Blume–Capel model on the centred rectangular lattice, with J₁, J₂, J₃, J₄ and D

The infinite centred rectangular lattice consists of the integer points (x, y) with x + y even, with metric R² = x² + 2y². Each site has a spin S = 0 or ±1, and H = Σ J SᵢSⱼ + Σ D Sᵢ², counting each pair once, with couplings labelled by symmetry class.

class | R² | example | pairs per site
1 | 3 | (0,0) to (1,1) | 2
2 | 4 | (0,0) to (2,0) | 1
3 | 8 | (0,0) to (0,2) | 1
4 | 11 | (0,0) to (3,1) | 2

Bound the ground-state energy per site, E₀, for (J₁, J₂, J₃, J₄, D) = (−8, 3, −2, 2, 5), (−5, 2, −2, 2, 8), (5, 4, 1, −2, −1), (−4, 2, 2, 1, 2), (−5, −2, 2, 5, 3), (10, −4, 1, −5, 9) and (−10, 7, 6, 6, 11).

With spatial averages Q = ⟨S²⟩ and C = ⟨SᵢSⱼ⟩, the energy per site is E = 2J₁C₁ + J₂C₂ + J₃C₃ + 2J₄C₄ + DQ. An inequality that holds in every state of a small cluster can be averaged over all the cluster's symmetry images. That makes it a linear constraint on these moments in any configuration, periodic or not. Below, a, b, c, … are the values on a cluster's sites, in order, and brackets give the classes of their pairs. Each step adds a constraint that the last optimum violates, and minimizes E again. The steps were picked from a wider search, with the final certificate known.

For (−8, 3, −2, 2, 5), E = 5Q − 16C₁ + 3C₂ − 2C₃ + 4C₄. Term by term, E ≥ −25 at the moments (Q, C₁, C₂, C₃, C₄) = (0, 1, −1, 1, −1).
On the pair a (0,0), b (1,1) [in class 1], the integer N = a−b has ⟨N⟩ = 0 and ⟨N²⟩ = 2Q − 2C₁, so N(N−1) ≥ 0 gives L₁ = Q − C₁ ≥ 0. It was −1 at the last optimum; now linear programming gives E ≥ −20 at (1, 1, −1, 1, −1).
On the triangle a (0,0), b (2,0), c (1,1) [ac, bc in class 1; ab in 2], (a+b−2c)(a+b−2c−1) ≥ 0 gives L₂ = 3Q − 4C₁ + C₂ ≥ 0. It was −2; now E ≥ −14 at (1, 1, 1, 1, −1).
On (−2,0), (0,0), (1,1) [bc in 1; ab in 2; ac in 4], (a−3b+2c)(a−3b+2c−1) ≥ 0 gives L₃ = 7Q − 6C₁ − 3C₂ + 2C₄ ≥ 0. It was −4; now E ≥ −118/9 at (1, 7/9, 1/9, 1, −1).
On the sites of L₂, ab − ac − bc ≥ −1 in all 3³ states, so L₄ = 1 − 2C₁ + C₂ ≥ 0. It was −4/9; now E ≥ −32/3 at (1, 2/3, 1/3, 1, −1).
On the sites of L₃, a² + c² − ab + 2ac − bc ≥ 0 in all 3³ states, so L₅ = 2Q − C₁ − C₂ + 2C₄ ≥ 0. It was −1; now E ≥ −82/9 at (1, 7/9, 5/9, 1, −1/3).
On the sites of L₃, −ab + ac − bc ≥ −1 in all 3³ states, so L₆ = 1 − C₁ − C₂ + C₄ ≥ 0. It was −2/3; now E ≥ −110/13 at (9/13, 7/13, 1/13, 1, −5/13).
On (0,0), (0,2) [in class 3], (a−b)(a−b−1) ≥ 0 gives L₇ = Q − C₃ ≥ 0. It was −4/13; now E ≥ −102/13 at (9/13, 7/13, 1/13, 9/13, −5/13).
On the sites of L₂, a² + b² + 2c² + 2ab − 3ac − 3bc ≥ 0 in all 3³ states, so L₈ = 2Q − 3C₁ + C₂ ≥ 0. It was −2/13; now E ≥ −31/4 at (3/4, 1/2, 0, 3/4, −1/2).
The certificate is E + 31/4 = (11/2)L₄ + (7/8)L₅ + (9/4)L₆ + 2L₇ + (5/8)L₈, in which no term is negative. From above, a search of periodic cells suggests S = 0 where x ≡ 0, 4 mod 8; S = −1 for 1, 2, 3; otherwise S = +1 (8-site cell). Per cell SᵢSⱼ sums to 8 over 16, 0 over 8, 6 over 8 and −8 over 16 pairs, which matches the optimum, so E₀ = −31/4.
Relative to the ordering energy (a uniformly random configuration’s energy minus this one’s), 10/3 + 31/4 = 133/12, the gap went 156%, 111%, 56%, 48%, 26%, 12%, 6.4%, 0.87%, 0, and dropping one constraint reopens it to 25% (L₄), 5.3% (L₅), 12% (L₆), 4.5% (L₇) or 0.87% (L₈). For general couplings the multipliers are (2J₂ − J₃ + 4J₄ − D)/2 on L₄, (4J₁ + 4J₂ + J₃ + 12J₄ + D)/8 on L₅, (−4J₁ − 4J₂ − J₃ − 4J₄ − D)/4 on L₆, −J₃ on L₇ and (3J₃ + 3D − 4J₁ − 4J₂ − 12J₄)/8 on L₈. Varying J₄ alone, the proof holds for 17/12 ≤ J₄ ≤ 29/12. Below 17/12 the structure is beaten by S = +1 everywhere, with moments (1, 1, 1, 1, 1). Above 29/12 it is beaten by S = −1 where x ≡ 0, 1, 2 mod 6; otherwise S = +1 (6-site cell), with moments (1, 1/3, −1/3, 1, −1).

For (−5, 2, −2, 2, 8), E = 8Q − 10C₁ + 2C₂ − 2C₃ + 4C₄. With L₁ to L₈, E ≥ −3 at (1/2, 0, −1, 1/2, −1).
On (0,0), (3,1) [in class 4], a² + b² + 2ab ≥ 0 in all 3² states, so L₉ = Q + C₄ ≥ 0. It was −1/2; now E ≥ −8/3 at (2/3, 1/3, −1/3, 2/3, −2/3).
The certificate is E + 8/3 = (8/3)L₄ + (5/3)L₅ + 2L₇ + L₈ + (2/3)L₉. Take S = −1 where x ≡ 0, 1 mod 6; S = +1 for 3, 4; otherwise S = 0 (6-site cell). Per cell SᵢSⱼ sums to 4 over 12, −2 over 6, 4 over 6 and −8 over 12 pairs, which matches the optimum, so E₀ = −8/3.
Relative to the ordering energy, 16/3 + 8/3 = 8, the gap went 4.2%, 0, and dropping one constraint reopens it to 17% (L₄), 6.0% (L₅), 8.3% (L₇), 2.8% (L₈) or 4.2% (L₉). As C₂ = −1/3 + (1/3)L₄ − (2/3)L₅ + (4/3)L₉, any configuration within ε of E₀ has −1/3 − (2/5)ε ≤ C₂ ≤ −1/3 + 2ε.

For (5, 4, 1, −2, −1), E = −Q + 10C₁ + 4C₂ + C₃ − 4C₄. With L₁ to L₉, E ≥ −20 at (1, −1, −1, −1, 1).
On (0,0), (3,1), (0,2) [ac in 3; ab, bc in 4], (a−2b+c)(a−2b+c−1) ≥ 0 gives L₁₀ = 3Q + C₃ − 4C₄ ≥ 0. It was −2; now E ≥ −18 at (1, −1, −1, −1, 1/2).
On the sites of L₂, ab + ac + bc ≥ −1 in all 3³ states, so L₁₁ = 1 + 2C₁ + C₂ ≥ 0. It was −2; now E ≥ −10 at (1, −1, 1, −1, 1/2).
On the sites of L₃, −ab − ac + bc ≥ −1 in all 3³ states, so L₁₂ = 1 + C₁ − C₂ − C₄ ≥ 0. It was −3/2; now E ≥ −9 at (1, −1/2, 0, −1, 1/2).
On the sites of L₁₀, −ab + ac − bc ≥ −1 in all 3³ states, so L₁₃ = 1 + C₃ − 2C₄ ≥ 0. It was −1; now E ≥ −26/3 at (1, −1/3, −1/3, 1, 1).
The certificate is E + 26/3 = (14/3)L₁₁ + (2/3)L₁₂ + L₁₃ + (1 − Q) + (4/3)(1 − C₄). Take S = +1 where x ≡ 0 mod 3; otherwise S = −1 (3-site cell). Per cell SᵢSⱼ sums to −2 over 6, −1 over 3, 3 over 3 and 6 over 6 pairs, which matches the optimum, so E₀ = −26/3.
Relative to the ordering energy, −2/3 + 26/3 = 8, the gap went 142%, 117%, 17%, 4.2%, 0, and dropping one constraint reopens it to 117% (L₁₁), 17% (L₁₂) or 4.2% (L₁₃). The simpler choice of S = −1 where x − y ≡ 0 mod 4; otherwise S = +1 (2-site cell) has moments (1, 0, −1, −1, 0), so the certificate's nonzero terms are L₁₂ = 2 and 1 − C₄ = 1, and it lies (2/3)·2 + (4/3)·1 = 8/3 above the lower bound.

For (−4, 2, 2, 1, 2), E = 2Q − 8C₁ + 2C₂ + 2C₃ + 2C₄. With L₁ to L₁₃, E ≥ −11/2 at (3/4, 1/2, 0, −1, −1/2).
On the sites of L₁₀, ab + ac + bc ≥ −1 in all 3³ states, so L₁₄ = 1 + C₃ + 2C₄ ≥ 0. It was −1; now E ≥ −5 at (5/6, 2/3, 1/3, −1, 0).
On (0,0), (1,1), (0,2) [ab, bc in 1; ac in 3], −ab + ac − bc ≥ −1 in all 3³ states, so L₁₅ = 1 − 2C₁ + C₃ ≥ 0. It was −4/3; now E ≥ −7/2 at (3/4, 1/2, 0, 0, −1/2).
On the rhombus a (1,−1), b (0,0), c (2,0), d (1,1) [ab, ac, bd, cd in 1; bc in 2; ad in 3], N = b+c−a−d has ⟨N⟩ = 0 and ⟨N²⟩ = 4Q − 8C₁ + 2C₂ + 2C₃, so N(N−1) ≥ 0 gives L₁₆ = 2Q − 4C₁ + C₂ + C₃ ≥ 0. It was −1/2; now E ≥ −3 at (1, 1/2, 0, 0, −1/2).
The certificate is E + 3 = (5/4)L₄ + (1/2)L₆ + (3/4)L₁₄ + (5/4)L₁₆ + (1/2)(1 − Q). Take S = −1 where x − y ≡ 0, 2 mod 8; otherwise S = +1 (4-site cell). Per cell SᵢSⱼ sums to 4 over 8, 0 over 4, 0 over 4 and −4 over 8 pairs, which matches the optimum, so E₀ = −3.
Relative to the ordering energy, 4/3 + 3 = 13/3, the gap went 58%, 46%, 12%, 0, and dropping one constraint reopens it to 13% (L₄), 4.6% (L₆), 23% (L₁₄) or 12% (L₁₆). For general couplings the multipliers are (3J₂ + 5J₄ − J₁ − 5J₃)/4 on L₄, (J₄ − J₁ − J₂ − J₃)/2 on L₆, (J₁ + J₂ + J₃ + 3J₄)/4 on L₁₄, (3J₃ − J₁ − J₂ − 3J₄)/4 on L₁₆ and (3J₃ − J₁ − J₂ − 3J₄ − 2D)/2 on (1 − Q). Varying J₂ alone, the proof holds for 1/3 ≤ J₂ ≤ 3. Above 3 the structure is beaten by S = −1 where x − y ≡ 0 mod 4; otherwise S = +1 (2-site cell), with moments (1, 0, −1, −1, 0).

For (−5, −2, 2, 5, 3), E = 3Q − 10C₁ − 2C₂ + 2C₃ + 10C₄. With L₁ to L₁₆, E ≥ −85/11 at (9/11, 5/11, −1/11, 3/11, −7/11).
On a (0,0), b (1,1), c (3,1), d (0,2) [ab, bd in 1; bc in 2; ad in 3; ac, cd in 4], a² + 4c² + d² − ab + 4ac + 2ad − 2bc − bd + 4cd ≥ 0 in all 3⁴ states, so L₁₇ = 3Q − C₁ − C₂ + C₃ + 4C₄ ≥ 0. It was −2/11; now E ≥ −23/3 at (1, 1/3, −1/3, 1, −1).
The certificate is E + 23/3 = (8/3)L₄ + (10/3)L₆ + (2/3)L₁₄ + (4/3)L₁₇ + (1 − Q). Take S = −1 where x ≡ 0, 1, 2 mod 6; otherwise S = +1 (6-site cell). Per cell SᵢSⱼ sums to 4 over 12, −2 over 6, 6 over 6 and −12 over 12 pairs, which matches the optimum, so E₀ = −23/3.
Relative to the ordering energy, 2 + 23/3 = 29/3, the gap went 0.63%, 0, and dropping one constraint reopens it to 14% (L₄), 14% (L₆), 2.5% (L₁₄) or 0.63% (L₁₇). The simpler choice of S = −1 where x − y ≡ 0, 2 mod 8; otherwise S = +1 (4-site cell) has moments (1, 1/2, 0, 0, −1/2), so the certificate's nonzero term is L₁₇ = 1/2, and it lies (4/3)·(1/2) = 2/3 above the lower bound.

For (10, −4, 1, −5, 9), E = 9Q + 20C₁ − 4C₂ + C₃ − 10C₄. With L₁ to L₁₇, E ≥ −44/3 at (0, −2/3, 1/3, 0, 0).
On the sites of L₃, a² + c² − ab − 2ac + bc ≥ 0 in all 3³ states, so L₁₈ = 2Q + C₁ − C₂ − 2C₄ ≥ 0. It was −1; now E ≥ −266/23 at (9/23, −17/23, 11/23, −13/23, −5/23).
On (0,0), (2,0) [in class 2], (a−b)(a−b−1) ≥ 0 gives L₁₉ = Q − C₂ ≥ 0. It was −2/23; now E ≥ −80/7 at (3/7, −5/7, 3/7, −5/7, −1/7).
On the rhombus a (1,−1), b (0,0), c (2,0), d (1,1), add these lines, whose means follow the arrows:
  2(b² + c²) + a² + d² → 6Q
  3(ab + ac + bd + cd) → 12C₁
  4bc → 4C₂
  2ad → 2C₃
Over 3⁴ states the least sum is 0, so L₂₀ = 3Q + 6C₁ + 2C₂ + C₃ ≥ 0. It was −20/7; now E ≥ −15/2 at (3/4, −1/2, 0, 3/4, 1/2).
The certificate is E + 15/2 = (5/8)L₇ + L₁₁ + (13/2)L₁₂ + (7/4)L₁₈ + (13/8)L₂₀. Take S = 0 where x ≡ 0, 4 mod 8; S = −1 for 1, 3, 6; otherwise S = +1 (8-site cell). Per cell SᵢSⱼ sums to −8 over 16, 0 over 8, 6 over 8 and 8 over 16 pairs, which matches the optimum, so E₀ = −15/2.
Relative to the ordering energy, 6 + 15/2 = 27/2, the gap went 53%, 30%, 29%, 0, and dropping one constraint reopens it to 1.4% (L₇), 3.7% (L₁₁), 48% (L₁₂), 3.7% (L₁₈) or 29% (L₂₀). As C₄ = 1/2 + (3/8)L₇ − L₁₁ + (1/2)L₁₂ − (3/4)L₁₈ + (3/8)L₂₀, any configuration within ε of E₀ has 1/2 − ε ≤ C₄ ≤ 1/2 + (3/5)ε.

For (−10, 7, 6, 6, 11), E = 11Q − 20C₁ + 7C₂ + 6C₃ + 12C₄. With L₁ to L₂₀, E ≥ −38/5 at (3/5, 1/5, −3/5, 1/5, −3/5).
On the sites of L₁₀, a² + 2b² + c² + 3ab + 2ac + 3bc ≥ 0 in all 3³ states, so L₂₁ = 2Q + C₃ + 3C₄ ≥ 0. It was −2/5; now E ≥ −33/5 at (4/5, 2/5, −1/5, 1/5, −3/5).
On a (1,−1), b (−2,0), c (0,0), d (2,0), e (1,1), add:
  a² + b² + c² + e² → 4Q
  −(ad + de) − 2(ac + ce) → −6C₁
  2cd − bc → C₂
  2ae → 2C₃
  2(ab + be) → 4C₄
Over 3⁵ states the least sum is −1, so L₂₂ = 1 + 4Q − 6C₁ + C₂ + 2C₃ + 4C₄ ≥ 0. It was −2/5; now E ≥ −25/4 at (3/4, 1/4, −1/2, 0, −1/2).
On the sites of L₂₂, add:
  a² + c² + d² + e² → 4Q
  −2(ac + ad + ce + de) → −8C₁
  3cd → 3C₂
  2ae → 2C₃
  ab + be → 2C₄
Over 3⁵ states the least sum is −1, so L₂₃ = 1 + 4Q − 8C₁ + 3C₂ + 2C₃ + 2C₄ ≥ 0. It was −1/2; now E ≥ −35/6 at (5/6, 1/3, −1/3, 1/3, −2/3).
The certificate is E + 35/6 = (41/12)L₄ + (1/2)L₁₄ + (5/3)L₂₁ + (13/12)L₂₂ + (5/6)L₂₃. Take S = 0 where 2x − y ≡ 0, 6 mod 12; S = −1 for 1, 2, 3, 4, 5; otherwise S = +1 (12-site cell). Per cell SᵢSⱼ sums to 8 over 24, −4 over 12, 4 over 12 and −16 over 24 pairs, which matches the optimum, so E₀ = −35/6.
Relative to the ordering energy, 22/3 + 35/6 = 79/6, the gap went 13%, 5.8%, 3.2%, 0, and dropping one constraint reopens it to 10% (L₄), 1.3% (L₁₄), 3.2% (L₂₁), 1.3% (L₂₂) or 3.2% (L₂₃). For general couplings the multipliers are (8J₂ + 20J₄ − 4J₁ − 20J₃ − 5D)/12 on L₄, (2J₃ − D)/2 on L₁₄, (2J₁ + 2J₂ − 2J₃ + 2J₄ + D)/3 on L₂₁, (4J₄ − 8J₁ − 8J₂ − 4J₃ − D)/12 on L₂₂ and (2J₁ + 2J₂ + 4J₃ − 4J₄ + D)/6 on L₂₃. Varying J₄ alone, the proof holds for 79/20 ≤ J₄ ≤ 29/4.

The searches whose results were kept took 0.2 s.